A lower bound from overlapping impurity models for the dication of hexadecaoctaene in the Hubbard model

The neutral parent is C₁₆H₁₈, with the SMILES C=CC=CC=CC=CC=CC=CC=CC=C. Its 16 carbons, numbered in that order, have one π orbital each, and the 15 bonds are 1–2–…–16. The Hamiltonian is H = −t Σ hᵢⱼ + U Σ nᵢ↑nᵢ↓, where hᵢⱼ = Σσ (c†ᵢσ cⱼσ + h.c.) hops along a bond. Here t = 1 and U = 3, so energies are in units of t.

We bound E₀, the lowest energy of this finite lattice model with 14 π electrons, by writing H as small impurity models plus free electrons.

Bounds are rounded outwards (lower ones down, upper ones up, after a tiny safety margin that can shift even round values). Gaps and their percentages come from the printed numbers.

The Hückel levels are ±1.966, ±1.865, ±1.700, ±1.478, ±1.205, ±0.891, ±0.547 and ±0.185, so 14 free electrons close a shell below a gap of 0.362. The best determinant found, which breaks spin symmetry with |n↑ − n↓| up to 0.74, gives −10.569 and a matrix-product state of bond dimension 320 gives E₀ ≤ −12.464. The difference, 1.895, serves as the correlation energy.

Let P be the spin-summed density matrix of free electrons at a temperature τ. For τ = 1, the best of seven tried for single atoms, the chemical potential is −0.37 and the occupations, each rounded from its full value, are 1.66, 1.63, 1.58, 1.50, 1.40, 1.26, 1.09, 0.91, 0.73, 0.57, 0.44, 0.34, 0.27, 0.22, 0.19 and 0.18. In P, atom i is tied to just one other orbital, its bath fᵢ ∝ Σ Pᵢⱼcⱼ over j ≠ i. Since 3n↑n↓ = 1.5(n − 1)² + 1.5(n − 1), we take from H, for each atom, the two-orbital piece 1.5(nᵢ − 1)² − vΣσ(c†ᵢσfᵢσ + h.c.) + a(nᵢ − 1) + b(Σσ f†ᵢσfᵢσ − 1), with fᵢ normalized. What remains has no interaction, and the lowest energies of all the parts add up to a lower bound, although the fᵢ overlap. A piece's lowest energy is taken over all electron numbers. Below, fᵢ is row i of 100P, rounded and without its smallest entries, for the first of the equivalent atoms; v, a and b are tuned; and the slack is the piece's mean in the symmetry-averaged trial state less its bound.

atoms | fᵢ ∝ | v | a | b | energy ≥ | slack
1, 16 | 42c₂ + 3c₃ − 3c₄ | 0.41 | 0.98 | 0.24 | −0.4191 | 0.094
2, 15 | 42c₁ + 40c₃ + 3c₄ − 2c₅ | 0.66 | 0.79 | 0.32 | −0.7932 | 0.104
3, 14 | 40c₂ + 40c₄ + 3c₁ + 3c₅ − 2c₆ | 0.56 | 0.94 | 0.37 | −0.6333 | 0.119
4, 13 | 40c₃ + 40c₅ − 3c₁ + 3c₂ + 3c₆ − 2c₇ | 0.58 | 0.92 | 0.36 | −0.6659 | 0.119
5, 12 | 40c₄ + 40c₆ + 3c₃ + 3c₇ − 2c₂ − 2c₈ | 0.55 | 0.91 | 0.37 | −0.6201 | 0.107
6, 11 | 40c₅ + 40c₇ + 3c₄ + 3c₈ − 2c₃ − 2c₉ | 0.58 | 0.93 | 0.39 | −0.6634 | 0.120
7, 10 | 40c₆ + 40c₈ + 3c₅ + 3c₉ − 2c₄ − 2c₁₀ | 0.56 | 0.89 | 0.37 | −0.6272 | 0.108
8, 9 | 40c₇ + 40c₉ + 3c₆ + 3c₁₀ − 2c₅ − 2c₁₁ | 0.57 | 0.9 | 0.38 | −0.6441 | 0.117

The 16 pieces add up to at least −10.1326. H's one-body matrix less theirs has eigenvalues e = −2.0125, −1.8978, −1.7196, −1.5334, −1.3537, −1.1992, −1.1060, −1.1053, −1.1030, −1.0862, −1.0793, −1.0503, −1.0327, −1.0035, −0.9434 and −0.8941, and the remainder is Σ e(n − 1) over those orbitals, plus (U/2)(14 − 16) = −3. With 14 electrons Σ e(n − 1) is at least −1.525, so E₀ ≥ −3 − 1.525 − 10.1326 = −14.6576. The 16 pieces' slacks add up to 1.776, which is 81% of the 2.1936 between this and the upper bound. The pieces take so much hopping that the gap at the Fermi level shrinks from 0.362 to almost nothing in the remainder.

With P unrounded, τ sets how far the baths reach. A piece can also be a bond with its baths (orthogonalized to it and each other), any one-body terms and tuned shares of U. Each bound is found and verified in about 0.5 s for atoms and 2.4 s for bonds, and gaps are shares of the correlation energy.

τ | neighbours' share of Σ Pᵢⱼ², i ≠ j | E₀ ≥ from 16 atoms | gap | E₀ ≥ from 15 bonds | gap
0.1 | 85% | −15.970 | 185% | −14.285 | 96%
0.2 | 89% | −15.491 | 160% | −14.081 | 85%
0.3 | 92% | −15.161 | 142% | −13.828 | 72%
0.5 | 96% | −14.784 | 122% | −13.441 | 52%
0.7 | 98% | −14.626 | 114% | −13.261 | 42%
1 | 99% | −14.565 | 111% | −13.288 | 43%
2 | 99.9% | −14.682 | 117% | −13.451 | 52%

At τ = 0.7, the 14 connected triples with their baths (up to six orbitals, 39 s) give E₀ ≥ −12.877, a gap of 22%. Without baths, the bounds and gaps are −19.308 (361%) for atoms, −16.672 (222%) for bonds, −14.030 (83%) for triples and −13.347 (47%) for connected sets of four. At best, −12.877 ≤ E₀ ≤ −12.464. At other U, the best of those temperatures give:

U | best determinant | E₀ ≤ | τ | E₀ ≥ from atoms | gap | τ | E₀ ≥ from bonds | gap
0.5 | −17.764 | −17.834 | 0.1 | −18.103 | 384% | 0.1 | −17.943 | 156%
1 | −16.226 | −16.503 | 0.3 | −17.220 | 259% | 0.3 | −16.791 | 104%
2 | −13.178 | −14.240 | 0.7 | −15.724 | 140% | 0.7 | −14.793 | 52%
4 | −8.712 | −11.094 | 1 | −13.742 | 111% | 1 | −12.115 | 43%
8 | −5.606 | −8.066 | 2 | −11.997 | 160% | 1 | −9.617 | 63%